Quantum Max Cut on a pentagonal antiprism

On 10 qubits, hᵢⱼ = (1 − SWAPᵢⱼ)/2 projects on a singlet. Bound the top eigenvalue λ of Σ hᵢⱼ over the 20 edges 1–2, 1–5, 1–6, 1–7, 2–3, 2–7, 2–8, 3–4, 3–8, 3–9, 4–5, 4–9, 4–10, 5–6, 5–10, 6–7, 6–10, 7–8, 8–9, 9–10.

Bounds are rounded outwards (lower ones down, upper ones up). Percentages come from the printed bounds, and the share of λ that the matching achieves is rounded down.

Any state's score bounds λ from below. A maximum cut, {1,3,5,7,9,10} | {2,4,6,8}, misses 1–5, 1–7, 2–8, 3–9, 5–10, 9–10, and scores 14/2 as a product state. Singlets on the matching 1–7, 2–8, 3–9, 4–10, 5–6 leave 1/4 on the other edges, and score 5 + 15/4 = 8.75.

From above, a star of d edges has Σh ≤ (d+1)/2, so the positive parts of 2⟨h⟩ − 1 form a fractional matching. Its dual, yᵢ + yⱼ ≥ 1 with y = 1/2 on every vertex, gives λ ≤ (20 + 5)/2 = 12.5.

Squares of Hermitian operators are nonnegative, and expand by h² = h and {hᵢⱼ, hᵢₖ} = (hᵢⱼ + hᵢₖ − hⱼₖ)/2. Images are under the 20 symmetries generated by (1 2)(3 5)(6 8)(9 10), (1 5 4 3 2)(6 10 9 8 7) and (1 6 5 10 4 9 3 8 2 7).
  (10 − 5(h₁,₂ + h₁,₅) − 4(h₁,₆ + h₁,₇))² = 100 − 42.5(h₁,₂ + h₁,₅) − 36(h₁,₆ + h₁,₇) − 12.5h₂,₅ − 10(h₂,₆ + h₂,₇ + h₅,₆ + h₅,₇) − 8h₆,₇, weight 3, 10 images
  (3 − 2(h₁,₂ + h₁,₇ + h₂,₇))² = 9 − 6(h₁,₂ + h₁,₇ + h₂,₇), weight 1, 10 images
The weighted sum is ≥ 0, with constant 10×3×100 + 10×9 = 3090. Dropping non-edges, each coefficient of −h should reach 288:
  10 edges like 1–2: 2×3×42.5 + 3×8 + 6 = 285, short by 3 each
  10 edges like 1–6: 2×3×36 + 2×3×10 + 2×6 = 288
Since h ≤ 1, λ ≤ (3090 + 30)/288 < 10.8334.

Diagonalization certifies 10.01054 ≤ λ ≤ 10.01055. Measured from the lower end, the stars are 25% off and these squares 8.2%. At level k of a hierarchy, a semidefinite program finds the best sum of squares of degree-k polynomials in Paulis or swaps:
  Pauli level 1 (5 moments): λ ≤ 13.3853, 34% off
  swap level 1 (51 moments): λ ≤ 10.3040, 2.9% off
  Pauli level 2 (51 moments): λ ≤ 10.0992, 0.89% off
  swap level 1 plus products of two edges (234 moments, 0.4 s): λ ≤ 10.01055, <0.001% off

Uncertified ⟨h⟩ at swap level 1 (in brackets, the top eigenstate), for one edge of each symmetry class: 0.63 (0.60) on 1–2, 0.40 (0.41) on 1–6. The relaxation puts 4.032 on the 10 pairs within {1…5}, where a total spin ≥ 1/2 allows (5 − 1)(5 + 3)/8 = 4. That constraint with its symmetry images gives 10.3014, closing 1% of the gap. Summed before rounding, the relaxation puts 3.170 on 1–2, 1–5, 2–3, 3–4, 4–5, whose top eigenvalue is ≈ 3.118. That constraint with its symmetry images gives 10.2972, closing 2% of the gap.

Total spin 5 scores 0. For each lower total spin S, the top eigenvalue, and its bound from swap level 1 with ⟨hS²⟩ = S(S+1)⟨h⟩ imposed:
  S = 4, irrep [9,1], dimension 10 − 1 = 9: x/2 ≈ 3.118, where x² − 8x + 11 = 0; bound 3.331
  S = 3, irrep [8,2], dimension 45 − 10 = 35: 5.834; bound 6.166
  S = 2, irrep [7,3], dimension 120 − 45 = 75: 7.897; bound 8.244
  S = 1, irrep [6,4], dimension 210 − 120 = 90: 9.286; bound 9.622
  S = 0, irrep [5,5], dimension 252 − 210 = 42: 10.011; bound 10.304
Only S = 0 has a bound reaching λ.

By the printed squares alone, the matching achieves 8.75/10.8334 ≥ 80.7% of λ.